Weighted clusters for a Kitaev–Heisenberg–Γ-type model on a three-coordinated hexagonal net, K = (1, 1), J = 0.5, Γ = −0.3

Spins 1/2 with Pauli matrices σ = (X, Y, Z) sit on an infinite three-coordinated hexagonal net. Its 3D cell has six sites (A1 to A6), and A2(0,1,0) is A2 shifted by (0,1,0) cells. Each cell's nine bonds form two symmetry classes:
class 1, K₁ = 1: x-bonds A1–A2(0,1,0), A3–A4(1,0,0), A5–A6(−1,−1,0); y-bonds A1–A2, A3–A4, A5–A6 (making chains)
class 2, K₂ = 1: z-bonds A1–A6(0,0,1), A2–A3, A4–A5 (making dimers)
H = Σ K σᵞᵢσᵞⱼ + J Σ σᵢ·σⱼ + Γ Σ (σᵅᵢσᵝⱼ + σᵝᵢσᵅⱼ) counts each bond once, with J = 0.5 and Γ = −0.3. Here γ is the bond's own axis, and α and β are the other two. Bound the ground-state energy per site, e.

Bounds are rounded outwards (lower ones down, upper ones up), and a tiny safety margin can shift even round values. Gaps and percentages come from the printed numbers.

Let k₁, k₂ be the means of ⟨σᵞσᵞ⟩ over each class, c₁, c₂ those of ⟨σ·σ⟩ over each class and g₁, g₂ those of ⟨σᵅσᵝ + σᵝσᵅ⟩ over each class. Then e = k₁ + 0.5 k₂ + 0.5 c₁ + 0.25 c₂ − 0.3 g₁ − 0.15 g₂. A symmetry that permutes the bonds' axes permutes X, Y and Z with them, by a rotation that includes time reversal if the permutation is odd. One bond is diagonal in Bell states, with levels −2.5, −0.5, 2.1, 0.9. Term by term, e ≥ −(3/2) × 2.5 = −3.7500.

Any state bounds e from above. These repeat a unit along the given cell vectors, perhaps with commuting or disjoint gates on top, so that interval arithmetic can evaluate them on the infinite lattice.
optimized unit | repeated by | e ≤
six unentangled spins | (1,0,0) (0,1,0) (0,0,1) | −1.4 + 10⁻⁶
six spins with 9 commuting gates exp(−iθSᶻSᶻ), one a bond, in local axes | (1,0,0) (0,1,0) (0,0,1) | −1.8033
one 14-site and one 10-site cluster | (2,0,0) (1,2,0) (1,0,1) | −1.7240
one 14-site and one 10-site cluster joined by three 4-site and four 3-site gates | (2,0,0) (1,2,0) (1,0,1) | −1.8479

For Anderson's cluster bound, spread one cell's total couplings, 6 for k₁, 3 for k₂, 3 for c₁, 1.5 for c₂, −1.8 for g₁ and −0.9 for g₂, over the matching terms in a cluster, to make an operator W. Averaged over its symmetry copies, ⟨W⟩ = 6e in the ground state, so e ≥ λ/6 for its lowest eigenvalue λ. The weights can be tuned, and other terms added with weights that cancel over equivalent places, since neither changes that average. These are five of 32 clusters tried with tuned weights, each the best trade-off of bound and simplicity in its size range, except IV, picked as a weaker contrast:
I, a class-2 bond with three of its four neighbours: A1, A6(0,0,1), A2(0,1,0), A5(1,1,1), A2
II, a class-2 bond with its four neighbours and one further site: A1, A6(0,0,1), A2(0,1,0), A5(1,1,1), A2, A5(0,0,1), A4(1,1,1)
III, A1 with its three neighbours and four further sites: A1, A6(0,0,1), A2, A2(0,1,0), A3, A3(0,1,0), A1(0,1,0), A1(0,−1,0)
IV, A1 with its three neighbours and four further sites: A1, A6(0,0,1), A2, A2(0,1,0), A3, A3(0,1,0), A4(1,0,0), A4(0,1,0)
V, A1 with its three neighbours and six further sites: A1, A6(0,0,1), A2, A2(0,1,0), A3, A3(0,1,0), A5(0,0,1), A5(1,1,1), A1(0,1,0), A1(0,−1,0)

The table has certified lower bounds on e, with the number of free weights in brackets. The gap is from a row's best bound to the best trial state's energy, relative to that energy's magnitude, 1.8479.
cluster | sites | bonds by class | equal weights | tuned weights | added pair terms | added four-site terms | gap | seconds
I | 5 | 3+1 | −2.2638 | −2.1624 (6) | −2.1230 (57) | −2.1230 (168) | 15% | 0.8
II | 7 | 4+2 | −2.2999 | −2.0958 (12) | −2.0654 (127) | not run | 12% | 7
III | 8 | 4+3 | −2.1423 | −2.0631 (6) | −2.0271 (68) | not run | 9.7% | 3
IV | 8 | 4+3 | −2.3851 | −2.1468 (6) | −2.0650 (50) | not run | 12% | 2
V | 10 | 6+3 | −2.1016 | −2.0123 (9) | not run | not run | 8.9% | 3
On V, tuned weights close 35% of the gap from −2.1016.

Number the sites of V from 1 to 10. Each row's terms share its weight evenly.
for | terms | equal weight | mean in a ground state of that W | tuned weight
k₁ | 1–3, 1–4 | 2 | −0.426 | 3.8
k₁ | 2–7, 2–8 | 2 | −0.619 | 1.1
k₁ | 3–10, 4–9 | 2 | −0.619 | 1.1
k₂ | 1–2 | 1 | −0.426 | 1.9
k₂ | 3–5, 4–6 | 2 | −0.619 | 1.1
c₁ | 1–3, 1–4 | 1 | −1.229 | 1.8
c₁ | 2–7, 2–8 | 1 | −1.774 | 0.6
c₁ | 3–10, 4–9 | 1 | −1.774 | 0.6
c₂ | 1–2 | 0.5 | −1.229 | 0.9
c₂ | 3–5, 4–6 | 1 | −1.774 | 0.6
g₁ | 1–3, 1–4 | −0.6 | 0.168 | −1.6
g₁ | 2–7, 2–8 | −0.6 | 0.166 | −0.1
g₁ | 3–10, 4–9 | −0.6 | 0.166 | −0.1
g₂ | 1–2 | −0.3 | 0.168 | −0.8
g₂ | 3–5, 4–6 | −0.6 | 0.166 | −0.1
Equal weights let c₁ be −1.774 on 2–7 but −1.229 on the equivalent 1–3. Tuning gives these two terms the weights 0.30 and 0.90, and both means become −1.519 in a mixture of the tuned W's lowest states. With these rounded weights, interval Cholesky factorization proves W ≥ −12.0738, so e ≥ −2.0123.

So −2.0123 ≤ e ≤ −1.8479, which is 0.4479 to 0.6123 below the unentangled state's −1.4.
uncertified mean | optimum of cluster V | best trial state | difference × coefficient in e
k₁ | −0.5323 | −0.5433 | −0.0110
k₂ | −0.5324 | −0.3538 | 0.0893
c₁ | −1.5186 | −1.4026 | 0.0580
c₂ | −1.5195 | −1.4387 | 0.0202
g₁ | 0.1656 | 0.0169 | 0.0446
g₂ | 0.1657 | 0.4113 | −0.0368
The last column adds up to 0.1643, which differs from cluster V's gap of 0.1644 owing to rounding.

Retuning cluster III, without added terms, at other values of Γ gives these bounds, beside some of its uncertified means:
Γ | e ≥ | g₁ | g₂
−0.9 | −2.2587 | 0.28 | 0.29
−0.7 | −2.1798 | 0.24 | 0.24
−0.5 | −2.1147 | 0.20 | 0.19
−0.1 | −2.0256 | 0.10 | 0.09
0.1 | −2.0253 | −0.09 | −0.08
0.5 | −2.1427 | −0.29 | −0.29
Used as a trial state at another Γ, the original ground state has energy e + (g₁ + 0.5 g₂)(Γ + 0.3), which can't be below that row's bound. Since e ≤ −1.8479, Γ = 0.5 gives g₁ + 0.5 g₂ ≥ (−2.1427 + 1.8479)/0.8 ≥ −0.369 and Γ = −0.9 gives g₁ + 0.5 g₂ ≤ (−2.2587 + 1.8479)/(−0.6) ≤ 0.685.